Free energy of the spin-½ Heisenberg antiferromagnet in a field on the medial martini lattice at T = 4

The infinite medial martini lattice has sites A to F in each cell (x,y). The bonds are A–B, A–C, A–E(1,−1), A–F(0,−1), B–C, B–D, B–E, C–D, C–F, D–E, D–F, E–F(−1,0) and their translates, where a bare letter means cell 0. Each site has Pauli matrices σ = (X, Y, Z), and H is the sum of σᵢ·σⱼ over bonds and −Zᵢ over sites. Bound f = −T ln tr e^(−H/T) per site.

Bounds are rounded outwards (lower ones down, upper ones up). Gaps and their scale Δ come from the printed numbers, and Δ is rounded up.

Cover the lattice with copies of a tile of N sites. The product of their Gibbs states gives Nf ≤ −T ln tr e^(−H_tile/T) + ⟨cut bonds⟩ (Gibbs–Bogoliubov). For a lower bound, put bonds related by H's symmetries in one class, and divide each coupling in the tile by the share of its class that the tiles keep. H is then the mean of that tiling's symmetric images, and as f is concave in H, Nf is at least the scaled tile's free energy.

The tile 1 = A, 2 = B, 3 = C, 4 = D, 5 = E, 6 = F has these levels, with Sᶻ = ΣZᵢ/2.
total spin 0: −9 (×2), −5 (×2), 1
total spin 1: the characteristic polynomial has the factor E³ + 9E² + 3E − 53, and the levels are −7.723 (×2), −7, −3.335 (×2), −1 (×2), 2.058 (×2)
total spin 2: 2 − √13 (×2), 1, 2 + √13 (×2)
total spin 3: 9
These are without the field, which adds −2 Sᶻ.
With them unrounded, the trace is 2e^(2.43) + 3e^(9/4) + 2e^(1.93) + e^(7/4) + 2e^(1.43) + … ≈ 145.77, and the cut bonds add 0.0881, so f ≤ −3.3066. It lacks a class of bond, and so gives no lower bound.

These are the bounds from the most compact tiles found, with times that leave out that search.
N | bonds kept | f ≥ | f ≤ | time
6 | 9 of 12 | – | −3.3066 | 0.02 s
12 | 19 of 24 | −3.6378 | −3.3365 | 4 s

Now order the sites by y, then x, then letter. Give each a shield, a few earlier sites, and let h be its bonds to earlier sites plus its field. By strong subadditivity, f is at least the mean over sites of ⟨h⟩ − T[S(site and shield) − S(shield)]. Each term alone is at least −T ln λmax(R), where R is e^(−h/T) traced over the site.
A has the earlier neighbours E(1,−1), F(0,−1), and R has eigenvalues 2.063, 2.397, 2.690, 2.994. Its shield then grows by F(−1,0), E(2,−1).
B has the earlier neighbour A, and R has eigenvalues 2.152, 2.434. Its shield then grows by F(−1,0), E(2,−1), F(1,−1).
C has the earlier neighbours B, A, and R has eigenvalues 2.063, 2.397, 2.690, 2.994. Its shield then grows by F(−1,0), E(2,−1).
D has the earlier neighbours C, B, and R has eigenvalues 2.063, 2.397, 2.690, 2.994. Its shield then grows by F(−1,0), E(2,−1).
E has the earlier neighbours D, B, F(−1,0), and R has eigenvalues 2.152 (×2), 2.434 (×2), 2.815, 3.123, 3.445, 3.779. Its shield then grows by E(−1,0).
F has the earlier neighbours D, C, and R has eigenvalues 2.063, 2.397, 2.690, 2.994. Its shield then grows by E(2,−1), F(1,−1).
So −(2/3) ln(2.994 × 2.434 × 2.994 × 2.994 × 3.779 × 2.994) gives f ≥ −4.41. The Markov entropy decomposition instead minimizes that mean over density matrices that agree wherever their images under H's symmetries overlap, with shields grown to k sites. Its gap to the best tiling's f ≤ −3.3365 is given relative to Δ = 0.721, the most that the best lower bound lets f lie below −T ln 2.
k | unknown averages | f ≥ | gap/Δ | time
1 | 42 | −3.5199 | 25% | 0.3 s
2 | 48 | −3.5151 | 25% | 0.3 s
3 | 159 | −3.4934 | 22% | 0.5 s
4 | 686 | −3.4933 | 22% | 2 s

These are some uncertified averages in the density matrices that attain those bounds.
average | k = 1 | k = 2 | k = 4
⟨XX⟩ on A, B | −0.223 | −0.222 | −0.219
⟨ZZ⟩ on A, B | −0.211 | −0.210 | −0.207
⟨XX⟩ on A, E(1,−1) | −0.224 | −0.221 | −0.207
⟨ZZ⟩ on A, E(1,−1) | −0.214 | −0.211 | −0.196
⟨XX⟩ on B, C | −0.162 | −0.163 | −0.165
⟨ZZ⟩ on B, C | −0.151 | −0.152 | −0.154
⟨Z⟩ on A | 0.098 | 0.099 | 0.100
⟨Z⟩ on B | 0.105 | 0.104 | 0.104
⟨ZZ⟩ on B, F(−1,0) | 0.211 | 0.056 | 0.045

For comparison, the high-temperature series −T ln 2 − (7/2)T⁻¹ + (5/2)T⁻² + (43/12)T⁻³ is no bound. It is set beside the bounds on f here.
T | k = 3 ≥ | tiles ≤ | series
16 | −11.300 | −11.260 | −11.298
8 | −5.944 | −5.865 | −5.937
4 | −3.494 | −3.336 | −3.435
2 | −2.556 | −2.263 | −2.063
1 | −2.293 | −1.861 | 1.890